Six pairs in 20 levels with a shell gap, with constant pairing

A grain has 20 twofold levels at ε₁, …, ε₂₀ = 0, 1, 2, 3, 4, 5, 7, 8, 9, 10, 11, 12, 13, 14, 15, 16, 17, 18, 19, 20. With b_i† creating a pair in level i and n_i = b_i†b_i = 0 or 1, H = Σ 2ε_i n_i − Σ G_ij b_i†b_j, where G_ij = 0.2 for all i and j. Bound the lowest energy E of 12 electrons that are all paired (38,760 states).

Bounds are rounded outwards (lower ones down, upper ones up). Gaps come from the printed numbers.

The best single filling of six levels gives E ≤ 30 − 1.2 = 28.8. Second-order perturbation theory lowers that by 0.2²/4 + 0.2²/6 + 0.2²/6 + 0.2²/8 + … (84 terms) ≈ 0.193, to 28.607, which the bounds below show to be over E. ⟨H⟩ is linear in the positive matrix P_ij = ⟨b_i†b_j⟩ of trace 6, and a single pair's energies are ≥ −0.30, 1.74, 3.76, 5.77, …, so E ≥ 6·(−0.30) = −1.80. Yang's cap of 6·15/20 = 9/2 on P's eigenvalues gives E ≥ (9/2)·(−0.30) + (3/2)·1.74 ≥ 1.26.

Projected BCS gives E ≤ 28.5543 and diagonalization gives E ≤ 28.5487, a gain of 0.2513 on the single filling, and gaps are shares of that. Minimizing ⟨H⟩ under more and more conditions that every state obeys (⪰ 0 marks a Gram matrix) gives lower bounds:
(1) P ⪰ 0, ⟨n_i⟩ ≤ 1 and Σ⟨n_i⟩ = 6 (210 moments, 90 ms): E ≥ 21.0469, gap 2985%. This optimum has |P(1,2)| = 1.00, above √((1 − ⟨n₁⟩)(1 − ⟨n₂⟩)) = √((1 − 1.00)(1 − 1.00)), which (2) forbids.
(2) Holes, ⟨b_i b_j†⟩ ⪰ 0 (210 moments, 70 ms): E ≥ 28.5470, gap 0.68%.
(3) Positive density matrices for all 190 sets of two levels (400 moments, 0.5 s): E ≥ 28.5470, no gain to these digits.
(4) ⟨n_i n_j⟩ ⪰ 0 and Σ_j ⟨n_i n_j⟩ = 6⟨n_i⟩ (400 moments, 0.6 s): E ≥ 28.5470, no gain to these digits.
(5) The 40 matrices ⟨m b_i†b_j + (1 − m) b_j b_i†⟩ ⪰ 0, with m = n_k or 1 − n_k and i, j ≠ k (400 moments, 1 s): E ≥ 28.5470, no gain to these digits.
At (5), dropping (2) gives 28.5440, (3) gives 28.5470 and (4) gives 28.5470.

Some of the moments at some of these optima (uncertified), beside the trial states':
optimum | (1) | (2) | (4) | projected BCS | diagonalization
⟨n₁⟩ | 1.00 | 1.00 | 1.00 | 1.00 | 1.00
⟨n₃⟩ | 1.00 | 1.00 | 1.00 | 1.00 | 1.00
⟨n₄⟩ | 1.00 | 1.00 | 1.00 | 1.00 | 1.00
⟨n₅⟩ | 1.00 | 0.99 | 0.99 | 0.99 | 0.99
⟨n₆⟩ | 0.80 | 0.99 | 0.99 | 0.99 | 0.99
⟨n₇⟩ | 0.07 | 0.01 | 0.01 | 0.01 | 0.01
⟨n₈⟩ | 0.04 | 0.01 | 0.01 | 0.005 | 0.01
⟨n₉⟩ | 0.02 | 0.003 | 0.003 | 0.003 | 0.003
⟨n₁₀⟩ | 0.02 | 0.002 | 0.002 | 0.002 | 0.002
⟨n₂₀⟩ | 0.002 | 0.0003 | 0.0003 | 0.0003 | 0.0003
P(6,1) | 0.90 | 0.004 | 0.004 | 0.004 | 0.004
P(6,5) | 0.90 | 0.01 | 0.01 | 0.01 | 0.01
P(6,7) | 0.23 | 0.07 | 0.07 | 0.05 | 0.07
P(6,8) | 0.17 | 0.05 | 0.05 | 0.04 | 0.05
P(6,20) | 0.04 | 0.01 | 0.01 | 0.01 | 0.01
P's top eigenvalue | 6.00 | 1.04 | 1.04 | 1.04 | 1.04

So E is 28.5470 to 28.5487, with the lower bound from step (2), whose own certificate isn't printed. Other sectors are bounded by separate runs of step (5) and of the trial states. With levels 6 and 7 blocked by single electrons (energy 5 + 7) and five pairs in the rest, the total is 30.8511 to 30.8515. Breaking that pair changes the energy by 2.3024 to 2.3045, against 2 without interaction. With levels 5 and 7 blocked by single electrons (energy 4 + 7) and five pairs in the rest, the total is 31.8426 to 31.8431. Breaking that pair changes the energy by 3.2939 to 3.2961, against 3 without interaction.